Diamagnetism and the Landau bound combined

(a) A particle in the plane has H = Π² + V, where Π = p − A and ħ = 2m = 1. The field curl A is B = r²/2 + 6, and V = 2r⁴. Enclose its lowest energy E₀ over all angular momenta.
(b) As in (a), with B = 2r² + 6.

Bounds are rounded outwards (lower ones down, upper ones up). Gaps and percentages come from the rounded numbers as printed.

(a) As [Π₁, Π₂] = iB, Π² − B is a square. By the diamagnetic inequality also Π² ≥ div W − W² for any radial field W, with div W = W′ + W/r. Mixing them in shares θ and 1 − θ gives H ≥ U = V + θB + (1 − θ)(div W − W²).

θ = 1 has U = 2r⁴ + r²/2 + 6, and so E₀ ≥ 6.

θ = 0 with W = r²/2 + 3r/2 has
  U = 2r⁴ + (−r⁴/4 − 3r³/2 − 9r²/4 + 3r/2 + 3) = 7r⁴/4 − 3r³/2 − 9r²/4 + 3r/2 + 3
  U − 9/4 = 7r⁴/4 − 3r³/2 − 9r²/4 + 3r/2 + 3/4 = r(r − 7/6)²(7r/4 + 31/12) + (67/48)(r − 13/18)² + 341/15552 ≥ 0
so E₀ ≥ 9/4 = 2.25.

θ = 9/10 with W = 3r²/2 + 7r/2 has
  U = 2r⁴ + (9/10)(r²/2 + 6) + (1/10)(−9r⁴/4 − 21r³/2 − 49r²/4 + 9r/2 + 7) = 71r⁴/40 − 21r³/20 − 31r²/40 + 9r/20 + 61/10
  U − 243/40 = (r − 2/3)²(71r²/40 + 79r/60 + 1/90) + (13/72)(r − 1/3)² ≥ 0
so E₀ ≥ 243/40 = 6.075.

Upper bound. Take A azimuthal, of size r³/8 + 3r. Radial states see the potential r⁶/64 + 11r⁴/4 + 9r². The state ψ = e^(−ar²/2) has ⟨rⁿ⁺²⟩/⟨rⁿ⟩ = (n + 2)/(2a), and kinetic energy a. So ⟨H⟩ = a + 3/(32a³) + 11/(2a²) + 9/a, which has a minimum near a = 3.49, and a = 7/2 gives E₀ ≤ 7/2 + 3/1372 + 22/49 + 18/7 = 8949/1372 < 6.523.

So 6.075 ≤ E₀ ≤ 6.523, a gap of 7.2% of ⟨Π²⟩ (6.19). Numerically (uncertified) E₀ ≈ 6.5159. On the same scale the lower bounds 6.000, 2.250 and 6.075 miss it by 8.3%, 69% and 7.1%, and the upper by 0.11%.

(b) θ = 1 has U = 2r⁴ + 2r² + 6, and so E₀ ≥ 6.

θ = 0 with W = r²/2 + 3r/2 has
  U = 2r⁴ + (−r⁴/4 − 3r³/2 − 9r²/4 + 3r/2 + 3) = 7r⁴/4 − 3r³/2 − 9r²/4 + 3r/2 + 3
  U − 9/4 = 7r⁴/4 − 3r³/2 − 9r²/4 + 3r/2 + 3/4 = r(r − 7/6)²(7r/4 + 31/12) + (67/48)(r − 13/18)² + 341/15552 ≥ 0
so E₀ ≥ 9/4 = 2.25.

θ = 9/10 with W = r² + 5r has
  U = 2r⁴ + (9/10)(2r² + 6) + (1/10)(−r⁴ − 10r³ − 25r² + 3r + 10) = 19r⁴/10 − r³ − 7r²/10 + 3r/10 + 32/5
  U − 19/3 = 19r⁴/10 − r³ − 7r²/10 + 3r/10 + 1/15 = (r − 3/5)²(19r²/10 + 32r/25 + 19/125) + 27r/1250 + 112/9375 ≥ 0
so E₀ ≥ 19/3 > 6.33.

Upper bound. Take A azimuthal, of size r³/2 + 3r. Radial states see the potential r⁶/4 + 5r⁴ + 9r². The state ψ = e^(−ar²/2) has ⟨rⁿ⁺²⟩/⟨rⁿ⟩ = (n + 2)/(2a), and kinetic energy a. So ⟨H⟩ = a + 3/(2a³) + 10/a² + 9/a, which has a minimum near a = 3.81, and a = 4 gives E₀ ≤ 4 + 3/128 + 5/8 + 9/4 = 883/128 < 6.90.

So 6.33 ≤ E₀ ≤ 6.90, a gap of 8.6% of ⟨Π²⟩ (6.60). Numerically (uncertified) E₀ ≈ 6.872. On the same scale the lower bounds 6.00, 2.25 and 6.33 miss it by 13%, 70% and 8.2%, and the upper by 0.42%.